Branching on symmetry in a 2-RDM bound: 9 electrons in 8 orbitals of Cl···F···NH₂ with F 2.00 Å from Cl and 1.69 Å from N

The reacting complex Cl···F···NH₂, with F 2.00 Å from Cl and 1.69 Å from N, in a straight line. Its heavy atoms lie in the xy plane. We keep 9 electrons in 8 localized ROHF/def2-SVP orbitals of the doublet, and freeze the other 26. Filled in the mean field: 1 = s(Cl), 2 = σ(F–N), 3 = pz(Cl), 4 = p(Cl). Half filled: 5 = p′(Cl). Empty: 6 = σ*(F–N), 7 = outer hybrid(Cl), 8 = outer hybrid′(Cl). Outer orbitals lie beyond the valence shells.

H = Σ h_pq E_pq + ½ Σ (pq|rs)(E_pq E_rs − δ_qr E_ps), where E_pq = a_p†a_q + b_p†b_q, and a and b annihilate up and down electrons. Our bounds are for this finite model, defined by these rounded integrals, with h_pq = h_qp, (pq|rs) = (qp|rs) = (rs|pq) and all others zero. Repulsion integrals under 15 were replaced by their mean field. All energies are in millihartree.
h11 = −4414, h22 = −3029, h33 = −3735, h44 = −3735, h55 = −3641, h66 = −2179, h77 = −2790, h88 = −2791, h12 = 63, h15 = −101, h16 = −114, h24 = −1, h25 = 360, h26 = −372, h37 = −459, h48 = −458, h56 = −346, h68 = −1
(11|11) = 581, (11|22) = 237, (11|33) = 533, (11|44) = 533, (11|55) = 509, (11|66) = 197, (11|77) = 541, (11|88) = 541, (22|22) = 666, (22|33) = 229, (22|44) = 229, (22|55) = 278, (22|66) = 574, (22|77) = 240, (22|88) = 240, (33|33) = 535, (33|44) = 475, (33|55) = 456, (33|66) = 191, (33|77) = 526, (33|88) = 478, (44|44) = 535, (44|55) = 456, (44|66) = 191, (44|77) = 478, (44|88) = 526, (55|55) = 491, (55|66) = 243, (55|77) = 488, (55|88) = 488, (66|66) = 633, (66|77) = 199, (66|88) = 199, (77|77) = 568, (77|88) = 510, (88|88) = 568
(13|13) = 117, (14|14) = 117, (15|15) = 107, (17|17) = 51, (18|18) = 51, (25|25) = 34, (26|26) = 191, (34|34) = 30, (35|35) = 29, (37|37) = 92, (45|45) = 29, (48|48) = 92, (56|56) = 41, (57|57) = 61, (58|58) = 61, (78|78) = 29
(11|16) = 20, (11|25) = −71, (11|26) = 31, (11|37) = 76, (11|48) = 76, (11|56) = 75, (22|15) = 51, (22|25) = 61, (22|26) = 141, (22|37) = 36, (22|48) = 36, (22|56) = −23, (33|16) = 20, (33|25) = −61, (33|26) = 31, (33|37) = 70, (33|48) = 62, (33|56) = 65, (44|16) = 20, (44|25) = −61, (44|26) = 31, (44|37) = 63, (44|48) = 70, (44|56) = 65, (55|16) = 15, (55|25) = −58, (55|26) = 32, (55|37) = 63, (55|48) = 62, (55|56) = 62, (66|15) = 38, (66|25) = 79, (66|37) = 25, (66|48) = 25, (66|56) = −73, (77|12) = −19, (77|15) = 33, (77|16) = 26, (77|25) = −69, (77|26) = 33, (77|37) = 100, (77|48) = 84, (77|56) = 73, (88|12) = −19, (88|15) = 33, (88|16) = 26, (88|25) = −69, (88|26) = 33, (88|37) = 84, (88|48) = 99, (88|56) = 73
(12|15) = −22, (12|37) = −16, (12|48) = −16, (13|17) = 23, (13|57) = 71, (13|67) = 18, (14|18) = 23, (14|58) = 71, (14|68) = 18, (15|16) = 19, (15|37) = 68, (15|48) = 68, (16|37) = 18, (16|48) = 18, (17|35) = 33, (17|57) = 22, (18|45) = 33, (18|58) = 22, (25|56) = −29, (26|56) = 52, (34|78) = 24, (37|48) = 66, (57|67) = 15, (58|68) = 15

We want a narrow window on the energy E of the lowest doublet. Does symmetry help more than further positivity conditions? The variational 2-RDM (two-electron reduced density matrix) lower bound, or bootstrap, is a semidefinite program. Its unknowns are the one- and two-body moments (expectation values), and it minimizes ⟨H⟩ under conditions that the true state meets. The moments that it finds, the minimizer, need not be those of any state. They can be taken real, and averaged over spin rotations and the changes of orbitals' signs that leave H unchanged. For an open shell, averaging over rotations makes the program smaller but the bound weaker. We start with the sum rules ⟨N⟩ = 9, ⟨E_pq N⟩ = 9⟨E_pq⟩ and ⟨S²⟩ = ¾, and with ⟨O†O⟩ ≥ 0 for every O that removes two electrons (the P condition), adds two (Q) or moves one (G). Our plan from the start is to branch on a symmetry. In the first step we compare that with some cheap conditions, and then we set a target for the gap. At each later step we try further conditions, going on to larger ones, up to a limit, if none gains much. We shortlist them by their results, and from that list keep the cheapest that meets the target, or else the cheapest that gains at least nine tenths as much as the best.

For orbital 1, say, α1 = a1†a1, β1 = b1†b1, α1′ = 1 − α1, n1 = E11, m1 = 2 − n1, q1 = n1 − 1, S1 is its spin, and z1, s1 and d1 project on zero, single and double occupation. A configuration lists the number of electrons in each orbital. The upper bound comes from a trial state, here the lowest doublet eigenvector, at −19602.440. Its main configurations, with their weights rounded down, are 22221000 93.3%, 20221200 3.1%, 21221100 1.5%, 21220200 0.45%, 22220100 0.35%, 22111011 0.24%. Numbers are computed in floating point unless they are called proved. Proved bounds are rounded outwards. Unproved energies and gains can be off by 1 in their last digit, as we round them so that they add up. Working uses the printed numbers, an expectation value given without working uses the unrounded moments, and a 0 may be a small number rounded.

Step 1. P, Q and G give −19618.093, which leaves a gap of 15.653. We show a few of the moments, rounded, in units of 10⁻⁴. We mostly pick ones that differ a lot from the trial state's, or that a test below depends on.
moment | meaning | trial state | minimizer
d8 | outer hybrid′(Cl) doubly occupied | 18 | 58
m4 | holes in p(Cl) | 78 | 491
q5 | excess electrons in p′(Cl) | −42 | 688
s5 | p′(Cl) singly occupied | 9874 | 9134
S4·S8 | spin correlation of p(Cl) and outer hybrid′(Cl) | −30 | −31
E71E53 | electrons from s(Cl) to outer hybrid(Cl) and from pz(Cl) to p′(Cl) | −36 | −500
E81E54 | electrons from s(Cl) to outer hybrid′(Cl) and from p(Cl) to p′(Cl) | −36 | −501
Against the trial state, the minimizer changes the terms of H that move no electrons by +27.36. Among the others, it saves most on moving two electrons from s(Cl) and p(Cl) to p′(Cl) and outer hybrid′(Cl) (−4.33), then two electrons from s(Cl) and pz(Cl) to p′(Cl) and outer hybrid(Cl) (−4.32), then an electron from σ(F–N) to p′(Cl) (−3.27).

To find the numbered tests, we scan thousands of simple inequalities at the minimizer, and pick a few that it breaks, favouring short ones with a large estimated gain. For contrast, we sometimes add one that it meets.

(1) An odd number of electrons in p(Cl) leaves a net spin. With Y = m4 − 1 and T = S4 + 2 S8, Y + 2Tz is odd, so its square is at least 1, and averaging over rotations gives 3Y² + 4T² ≥ 3.
⟨Y²⟩ = ⟨1 − m4 + 2 z4⟩ = 10000 − 491 + 2(27) = 9563
⟨T²⟩ = ⟨¾ s4 + 3 s8 + 4 S4·S8⟩ = ¾(437) + 3(7) + 4(−31) ≈ 225
⟨3Y² + 4T² − 3⟩ = 3(9563) + 4(225) − 30000 = −411, which is impossible. The trial state gives 98. Mixing in 411/509 ≈ 81% of the trial state would repair it, so alone it can close at most that much of the gap.

Erdahl's T2 condition is ⟨O†O + OO†⟩ ≥ 0 for any sum O of products of a creator followed by two annihilators. The three-body terms cancel. T2′ extends T2 by letting each of its two squares add its own single annihilators, on any of the same orbitals, to O. Braces limit O to some orbitals. Three sets in braces give the orbitals for each of O's three factors. Doublet or quartet limits O to that spin. We can ask that a few orbitals have a positive reduced density matrix, with only the electron numbers and spins that the other orbitals can complete. Its higher moments are new unknowns, shared with any other condition on those orbitals.
A condition's cost is its number of Lagrange multipliers: one for an equation or inequality, and r(r + 1)/2 for each spin block with r rows, which makes 6304 for P, Q and G. Its least eigenvalue is that of its matrix at the current minimizer, in the moments' units, with a row for each distinct product of operators. Its gain is the rise in the bound when we add it and solve again. A density matrix has a row for each allowed state. Higher moments are chosen to make the least eigenvalue as large as possible, even where kept conditions share them.
To search for good orbitals for a type of condition, we estimate the gains of many choices, solve with up to three of the most promising, and list the best. Other candidates may just take the orbitals of a numbered test. In all we solve with 9 conditions, and list 6.
condition | cost | least eigenvalue | gain
(1) alone | 1 | – | 0.353
(1) for every choice of orbitals | 56 | – | 1.238
T2′ on {3,7} | 81 | −17 | 0.358
density matrix of {2,5,6} | 105 | −13 | 2.793
T2′ on {7,8}†{3,4}{7,8} | 336 | −39 | 4.421
quartet T2 on {1,3,4,7,8} | 1275 | −43 | 5.082

Now consider symmetry. Every term of H changes the number of electrons in {3,7} by an even amount, so an eigenstate can be taken to have a definite parity there, which is that of the number of singly occupied orbitals.
{3,7} is even in the trial state, which requires −s3 + s7 = 0. The minimizer has ⟨−s3 + s7⟩ = −435 + 7 = −428, which shows that it mixes in the other parity.

We can add the density matrix of such a set with both parities, or branch: solve once with only its even states and once with only its odd ones, and take the lower of the two bounds.
orbitals | both parities | even | odd | gain
{3,7} | −19617.451 | −19615.756 | −19571.073 | 2.337
As planned, we branch on {3,7}, which gains less than the best of the conditions above, even though we put a low cap on their cost. The density matrix with both parities already gives 0.642 of that gain. Adding all of T1 instead, as defined below, would gain 9.707 at a cost of 15792. The odd branch is already above the trial state, so only the even one needs more work, and its gap is 13.316. We set a target of 1.5. From now on, a density matrix keeps only the states that can occur in that branch.

Step 2. The unit is now 10⁻³.
moment | meaning | trial state | minimizer
d8 | outer hybrid′(Cl) doubly occupied | 2 | 6
q5 | excess electrons in p′(Cl) | −4 | 36
m1n8 | holes in s(Cl) times electrons in outer hybrid′(Cl) | 3 | 18
S4·S6 | spin correlation of p(Cl) and σ*(F–N) | 0 | 10
E81E54 | electrons from s(Cl) to outer hybrid′(Cl) and from p(Cl) to p′(Cl) | −4 | −53

T1 is like T2, but for products of three annihilators. The negative eigenvalues of the whole T1 matrix, over spin orbitals, add up to −280 in those units, with most weight on products of the orbitals 256 (12%), 246 (7%), 148 (7%) and 348 (5%). Those of T2 add up to −1122, led by 6†56 (5%), 6†26 (3%), 2†26 (3%) and 2†25 (3%).

(2) The spin of outer hybrid′(Cl) can't pair fully with p(Cl) and outer hybrid(Cl) at once. They have spin j ≤ 1, and its product with a spin ½ is at least −(j + 1)/2. So S8·(S4 + S7) ≥ −s8.
⟨s8 + S4·S8 + S7·S8⟩ = 1 + (−3) + 0 = −2, which is impossible. The trial state gives 1.8.

(3) While p(Cl) holds one electron, the other orbitals have spin 0 or 1, to make ½ in all. Then S4·S = ½(S² + S4² − (S − S4)²) is ¾ or −¼. So S4·S ≤ ¾ s4.
⟨S4·S⟩ = ⟨¾ s4 + S1·S4 + S2·S4 + S3·S4 + S4·S5 + S4·S6 + S4·S7 + S4·S8⟩ = ¾(44) + (−5) + 9 + 0 + 4 + 10 + (−1) + (−3) = 47
⟨¾ s4 − S4·S⟩ = ¾(44) − 47 = −14, which is impossible. The trial state gives 4. So alone it can close at most 14/18 ≈ 78% of the gap.

(4) An odd number of electrons in s(Cl), p(Cl) and outer hybrid′(Cl) leaves a net spin. With Y = m1 + m4 − n8 − 1 and T = S1 + S4 + S8, Y + 2Tz is odd, so 3Y² + 4T² ≥ 3.
⟨Y²⟩ = ⟨1 − m1 − m4 + 3 n8 + 2 z1 + 2 z4 + 2 d8 + 2 m1m4 − 2 m1n8 − 2 m4n8⟩ = 1000 − 11 − 49 + 3(13) + 2(4) + 2(2) + 2(6) + 2(10) − 2(18) − 2(21) = 945
⟨T²⟩ = ⟨¾ s1 + ¾ s4 + ¾ s8 + 2 S1·S4 + 2 S1·S8 + 2 S4·S8⟩ = ¾(3) + ¾(44) + ¾(1) + 2(−5) + 2(1) + 2(−3) = 22
⟨3Y² + 4T² − 3⟩ = 3(945) + 4(22) − 3000 = −77, which is impossible. The trial state gives 0.9.

We solve with 14 conditions, and list 11.
condition | cost | least eigenvalue | gain
(3) alone | 1 | – | 0.275
(4) alone | 1 | – | 0.809
(3) for every choice of orbitals | 8 | – | 0.283
density matrix of {4,7,8} | 105 | −0.24 | 1.537
(2) for every choice of orbitals | 168 | – | 1.044
quartet T1 on {1,3,4,5,7,8} | 210 | −3.3 | 2.383
density matrices of {1,4,8}, {2,5,6}, {3,7,8} and {4,7,8} | 352 | −1.2 | 5.361
T1 on {1,4}{7,8}{1,3,4,5} | 355 | −3.3 | 2.795
T2 on {2,5,6} | 423 | −15 | 1.836
T2 on {1,7,8}†{7,8}{3,4,5} | 837 | −3.7 | 3.944
quartet T2 on {1,3,4,7,8} | 1275 | −3.5 | 3.911
We keep the density matrices of {1,4,8}, {2,5,6}, {3,7,8} and {4,7,8}, and the gap falls to 7.955.

Step 3. The unit is now 10⁻⁴.
moment | meaning | trial state | minimizer
q5 | excess electrons in p′(Cl) | −42 | 114
s5 | p′(Cl) singly occupied | 9874 | 9685
z3 | pz(Cl) empty | 15 | 45
S1·S3 | spin correlation of s(Cl) and pz(Cl) | −11 | −21
E81E54 | electrons from s(Cl) to outer hybrid′(Cl) and from p(Cl) to p′(Cl) | −36 | −504

The negative eigenvalues of T1 add up to −1406, led by 178 (7%), 256 (7%), 248 (6%) and 137 (5%). Those of T2 add up to −5661, led by 1†34 (3%), 4†17 (3%), 3†17 (3%) and 2†16 (2%).

(5) W = 2 S3·S7 + S1·S3 vanishes unless pz(Cl) has an unpaired electron. If only orbital 7 has one too, W ≥ −3/2, and if only 1 has, W ≥ −¾. If both have, W is ¾ in the quartet and −¾ ± ½√3 in the doublets. So, rounding down, W ≥ −(13/8) s3.
⟨(13/8) s3 + 2 S3·S7 + S1·S3⟩ = (13/8)(42) + 2(−29) + (−21) = −10.75, which is impossible. The trial state gives 7.1.

(6) Let T = S1 + S4 + S8, the spin of s(Cl), p(Cl) and outer hybrid′(Cl), and X = s4 − s1 − s8. If just 4 is singly occupied, X = 1 and a spin is left over, so T² ≥ ¾. Otherwise X ≤ 0. So T² ≥ ¾X.
⟨T² − ¾X⟩ = ⟨(3/2) s1 + (3/2) s8 + 2 S1·S4 + 2 S1·S8 + 2 S4·S8⟩ = (3/2)(48) + (3/2)(36) + 2(−28) + 2(2) + 2(−27) = 20, so it holds. The trial state gives 73.

A triangle inequality says that the probabilities of an occupation pattern on three spin orbitals and of its opposite have a nonnegative sum.
We solve with 13 conditions, and list 9.
condition | cost | least eigenvalue | gain
density matrix of {1,3,7} | 37 | −2.1 | 0.849
(6) for every choice of orbitals | 168 | – | 0.000
density matrix of {1,3,5,7} | 278 | −1.5 | 2.504
density matrices of {1,3,4}, {1,3,7}, {1,4,7} and {4,6,8} | 352 | −2.1 | 1.180
T2 on {1,3,7} | 423 | −9.5 | 0.420
T2 on {3,4,5,8}†{1,3}{3,7} | 484 | −27 | 1.038
quartet T1 on {1,2,3,4,5,7,8} | 630 | −16 | 1.174
T2 on {1,7,8}†{7,8}{3,4,5} | 837 | −15 | 1.732
all triangle inequalities | 1120 | −13 | 0.723
We keep the density matrix of {1,3,5,7}, and the gap falls to 5.451.

Step 4.
moment | meaning | trial state | minimizer
d8 | outer hybrid′(Cl) doubly occupied | 18 | 32
q5 | excess electrons in p′(Cl) | −42 | 85
s5 | p′(Cl) singly occupied | 9874 | 9716
E51E73 | electrons from s(Cl) to p′(Cl) and from pz(Cl) to outer hybrid(Cl) | −530 | −643
E81E54 | electrons from s(Cl) to outer hybrid′(Cl) and from p(Cl) to p′(Cl) | −36 | −420
Against the trial state, the minimizer changes the terms of H that move no electrons by +9.74. Among the others, it saves most on moving two electrons from s(Cl) and p(Cl) to p′(Cl) and outer hybrid′(Cl) (−2.40), then two electrons from s(Cl) and pz(Cl) to p′(Cl) and outer hybrid(Cl) (−1.93), then a pair from s(Cl) to outer hybrid(Cl) (−1.00).

The negative eigenvalues of T1 add up to −1083, led by 256 (9%), 248 (6%), 158 (5%) and 247 (5%). Those of T2 add up to −4131, led by 6†56 (3%), 1†34 (2%), 4†18 (2%) and 2†16 (2%).

(7) This tests the amplitude for moving two electrons from s(Cl) and p(Cl) to p′(Cl) and outer hybrid′(Cl) with the T2 operators u = b8†a4a8 and v = b1†a5a8, writing (u,v) for ⟨u†v + vu†⟩.
(u,u) = ⟨α4α8β8′ + α4′α8′β8⟩ = ⟨½ n8 − d8 + ⅔ S4·S8⟩ = ½(99) − 32 + ⅔(−25) ≈ 0.8
(v,v) = ⟨β1′α5α8 + β1α5′α8′⟩ = ⟨½ − ¼ m1 − ½ q5 − ¼ n8 + ¼ m1q5 + ¼ m1n8 + ¼ q5n8 + ⅓ S1·S5 + ⅓ S1·S8 + ⅓ S5·S8⟩ = 5000 − ¼(82) − ½(85) − ¼(99) + ¼(51) + ¼(91) + ¼(3) + ⅓(−12) + ⅓(3) + ⅓(−8) ≈ 4943
(u,v) = ⟨−a5†b8†b1a4⟩ = ⟨−⅙ E51E84 − ⅓ E81E54⟩ = −⅙(−521) − ⅓(−420) ≈ 227
For O = 20u − v, (O,O) = 400(0.8) + 4943 − 40(227) = −3817, which is impossible. The trial state gives 2626. So alone it can close at most 3817/6443 ≈ 59% of the gap.

We solve with 13 conditions, and list 8.
condition | cost | least eigenvalue | gain
(7) alone | 1 | – | 0.603
T2 on {1,8}†{8}{4,5} | 46 | −9.8 | 0.656
quartet T1 on {1,3,4,5,7,8} | 210 | −8.6 | 0.429
T2 on {4,8}†{4,8}{1,2,5} | 378 | −7.8 | 0.295
T2 on {1,2,5} | 423 | −20 | 0.059
T2 on {1,7,8}†{7,8}{3,4,5} | 837 | −12 | 0.824
density matrix of {1,4,5,8} | 944 | −0.48 | 2.480
T1 on {1,7,8}{2,4,5}{3,4,5} | 1074 | −25 | 0.716
We keep the density matrix of {1,4,5,8}, and the gap falls to 2.971.

Step 5.
moment | meaning | trial state | minimizer
m2n7 | holes in σ(F–N) times electrons in outer hybrid(Cl) | 7 | 111
m2n8 | holes in σ(F–N) times electrons in outer hybrid′(Cl) | 7 | 112
n6n7 | electrons in σ*(F–N) times electrons in outer hybrid(Cl) | 11 | 120
n6n8 | electrons in σ*(F–N) times electrons in outer hybrid′(Cl) | 11 | 122
E71E53 | electrons from s(Cl) to outer hybrid(Cl) and from pz(Cl) to p′(Cl) | −36 | −104

The negative eigenvalues of T1 add up to −664, led by 256 (12%), 248 (5%), 237 (4%) and 126 (4%). Those of T2 add up to −2909, led by 6†28 (3%), 6†56 (3%), 6†27 (3%) and 2†16 (3%).

(8) This tests the amplitude for moving two electrons from p(Cl) and outer hybrid(Cl) to pz(Cl) and outer hybrid′(Cl) with the T1 operators u = b2a3a8, v = b2a4a7 and w = a2b3a8.
(u,u) = ⟨β2α3α8 + β2′α3′α8′⟩ = ⟨½ n8 + ¼ m2m3 − ¼ m2n8 − ¼ m3n8 − ⅓ S2·S3 − ⅓ S2·S8 + ⅓ S3·S8⟩ = ½(99) + ¼(84) − ¼(112) − ¼(65) − ⅓(10) − ⅓(12) + ⅓(2) ≈ 19.6
(v,v) = ⟨β2α4α7 + β2′α4′α7′⟩ = ⟨½ n7 + ¼ m2m4 − ¼ m2n7 − ¼ m4n7 − ⅓ S2·S4 − ⅓ S2·S7 + ⅓ S4·S7⟩ = ½(99) + ¼(86) − ¼(111) − ¼(64) − ⅓(12) − ⅓(12) + ⅓(2) ≈ 19.9
(w,w) = ⟨α2β3α8 + α2′β3′α8′⟩ = ⟨½ n8 + ¼ m2m3 − ¼ m2n8 − ¼ m3n8 − ⅓ S2·S3 + ⅓ S2·S8 − ⅓ S3·S8⟩ = ½(99) + ¼(84) − ¼(112) − ¼(65) − ⅓(10) + ⅓(12) − ⅓(2) = 26.25
(u,v) = ⟨a3†a8†a7a4⟩ = ⟨⅙ E34E87 − ⅙ E84E37⟩ = ⅙(−72) − ⅙(122) ≈ −32
(u,w) = ⟨−a2†b3†b2a3⟩ = ⟨⅔ S2·S3⟩ = ⅔(10) ≈ 6.7
(v,w) = 0
For O = 8u + 8v − w, (O,O) = 64(19.6) + 64(19.9) + 26.25 + 128(−32) − 16(6.7) − 16(0) ≈ −1649, which is impossible. The trial state gives 861. So alone it can close at most 1649/2510 ≈ 66% of the gap.

We solve with 26 conditions, and list 12. From a long list like this one we also drop some at random, but never the best of all.
condition | cost | least eigenvalue | gain
(8) alone | 1 | – | 0.069
T2 on {1,2} | 39 | 7.1 | 0.000
density matrices of {1,2,6}, {2,3,7} and {2,4,8} | 247 | −2.8 | 0.133
T2 on {1,7,8}†{7,8}{3,4,5} | 837 | −8.9 | 0.084
density matrix of {1,2,5,6} | 944 | −1.1 | 0.875
T2 on {3,7,8}†{2,5,6}{1,2,5,6} | 1206 | −21 | 0.254
T1 on {2,6}{1,3,4}{5,6,7,8} | 1266 | −21 | 0.323
quartet T2 on {1,2,6}†{1,3,4,5,7,8}{2,3,4,5,7,8} | 2016 | −8.3 | 0.205
T2 on {1,2,5,6} | 2380 | −40 | 0.366
T1 on {1,2,3,5}{2,3,5,6,7}{2,4,5,6,8} | 8031 | −27 | 0.816
quartet T2 on {1,2,3,4,5,6}†{1,3,4,5,6,7,8}{2,3,4,5,6,7,8} | 14196 | −21 | 0.662
all of T1 | 15792 | −30 | 1.077
The last addition has cut the gain of T2 on {1,7,8}†{7,8}{3,4,5} from 0.824 to 0.084. We keep all of T1, and the gap falls to 1.894.

Step 6.
moment | meaning | trial state | minimizer
m1n6 | holes in s(Cl) times electrons in σ*(F–N) | 17 | 48
m2n7 | holes in σ(F–N) times electrons in outer hybrid(Cl) | 7 | 61
m2n8 | holes in σ(F–N) times electrons in outer hybrid′(Cl) | 7 | 62
S1·S2 | spin correlation of s(Cl) and σ(F–N) | −1 | −16
E71E53 | electrons from s(Cl) to outer hybrid(Cl) and from pz(Cl) to p′(Cl) | −36 | −98

The negative eigenvalues of T2 add up to −495, led by 6†56 (5%), 2†26 (5%), 1†14 (5%) and 1†13 (4%).

(9) An odd number of electrons in s(Cl), σ(F–N), p′(Cl) and σ*(F–N) leaves a net spin. With Y = m1 + m2 − q5 − n6 and T = S1 + S2 + S5 + S6, Y + 2Tz is odd, so 3Y² + 4T² ≥ 3.
⟨Y²⟩ = ⟨1 + m1 + m2 + n6 + 2 z1 + 2 z2 − s5 + 2 d6 + 2 m1m2 − 2 m1q5 − 2 m1n6 − 2 m2q5 − 2 m2n6 + 2 q5n6⟩ = 52
⟨T²⟩ = ⟨¾ s1 + ¾ s2 + ¾ s5 + ¾ s6 + 2 S1·S2 + 2 S1·S5 + 2 S1·S6 + 2 S2·S5 + 2 S2·S6 + 2 S5·S6⟩ = 7413
⟨3Y² + 4T² − 3⟩ = 3(52) + 4(7413) − 30000 = −192, which is impossible. The trial state gives 78. So alone it can close at most 192/270 ≈ 71% of the gap.

We solve with 4 conditions, and list 3.
condition | cost | least eigenvalue | gain
(9) alone | 1 | – | 0.043
density matrix of {1,2,5,6} | 944 | −0.30 | 0.512
T2 on {1,2,5,6} | 2380 | −9.0 | 0.137
We keep the density matrix of {1,2,5,6}, and the gap falls to 1.382.

That meets the target. Without branching, the same additions and the density matrix of {3,7} with both parities would leave 1.388. For comparison, the even branch would leave 5.336 with all of T1 at a cost of 15792, or 0.279 with all of T2′ at a cost of 164856.

For the member of the multiplet with Sz = S, which S₊ annihilates, instead of the average over rotations, P, Q and G alone would cost 18200 and leave an energy gap of 7.161.

For the conditions that we kept, the Lagrange multipliers write H as a constant plus terms with nonnegative expectation values (a sum-of-squares certificate, too long to print). Rounding them and the trial state, checking in exact arithmetic and rounding the result outwards proves that the odd branch is at least −19571.073, and that −19603.823 ≤ E ≤ −19602.439.
Evaluating the certificate in the trial state shows where the remaining gap is, rounded so as to add up: 0.041 in P, 0.075 in Q, 0.258 in G, 0.004 in the density matrices of {1,4,8}, {2,5,6}, {3,7,8} and {4,7,8}, 0.197 in the density matrix of {1,3,5,7}, 0.205 in the density matrix of {1,4,5,8}, 0.501 in all of T1 and 0.101 in the density matrix of {1,2,5,6}. The other condition has under 0.001.